Three different atoms in a one-dimensional trap

Atoms A, B and C of masses 2, 1 and 6 move on a continuous line, each in a harmonic trap with ħ = ω = 1. Pairs repel by gδ(x − x′), with g(AB) = 1, g(AC) = 10 and g(BC) = 3. E is the third level of odd parity of the internal motion, without the centre of mass's ½.

Bounds are rounded outwards (lower ones down, upper ones up). Gaps come from the printed numbers.

In mass-scaled coordinates this is a plane oscillator, where a pair of reduced mass μ makes a δ line of strength γ = g√μ: 1√(2/3) = 0.81650 for AB, 10√(3/2) = 12.247 for AC and 3√(6/7) = 2.7775 for BC. Each ordering fills a wedge of angle φ, with cos²φ = (2/3) × (3/2)/2² = 1/4 (60.00°) for BAC, cos²φ = (2/3) × (6/7)/1² = 4/7 (40.89°) for ABC and cos²φ = (3/2) × (6/7)/6² = 1/28 (79.11°) for ACB. Free levels are 2, 2, 4, 4, 4, 4, 6, 6, …, and hard cores on all three pairs give 3 + 180°/79.11° in ACB, so 4 ≤ E ≤ 5.276.

Weinstein weakens each line by letting it act on only n Hermite modes. With G their free resolvent, each negative eigenvalue of 1/γ + G(ε) is a level lifted above ε. One mode for each line lifts this level by less than 0.01.

Rayleigh–Ritz with polynomials in each wedge's polar coordinates gives upper bounds. Gaps are relative to the shift from 4, about 0.409.
n | trial functions | lower | upper | gap | time
1 | hard cores | 4.00 | 5.28 | 313% | 0.11 s
2 | 18 | 4.40 | 4.65 | 61% | 0.12 s
4 | 60 | 4.40889 | 4.40907 | 0.044% | 0.15 s
8 | 126 | 4.4089345 | 4.4089395 | 0.0012% | 0.23 s
16 | 270 | 4.40893851 | 4.40893923 | 0.00018% | 0.47 s
So 4.40893851 ≤ E ≤ 4.40893923. Eight modes give 4.344 without AB (whose trial ⟨V⟩ is 0.061), 4.088 without AC (whose trial ⟨V⟩ is 0.009) and 4.000 without BC (whose trial ⟨V⟩ is 0.206).

The same methods enclose the other low levels of this symmetry.
level | free | bounds (lower at n = 8) | all cores hard
lowest | 2 | [2.938853, 2.938875] | 1 + 180°/79.11° ≈ 3.275 in ACB
second | 2 | [3.146769, 3.146815] | 1 + 180°/60.00° ≈ 4.000 in BAC
fourth | 4 | [4.880876, 4.880954] | 1 + 180°/40.89° ≈ 5.402 in ABC
fifth | 4 | [5.10046, 5.10064] | 1 + 360°/79.11° ≈ 5.551 in ACB
sixth | 4 | [5.250454, 5.250456] | 3 + 180°/60.00° ≈ 6.000 in BAC

Scaling all couplings:
g(AB), g(AC), g(BC) | lower at n = 16 | upper
0.1, 1, 0.3 | 4.0559078 | 4.0559079
0.5, 5, 1.5 | 4.2439667 | 4.2439671
2, 20, 6 | 4.6262453 | 4.6262466
10, 100, 30 | 5.1558675 | 5.1558681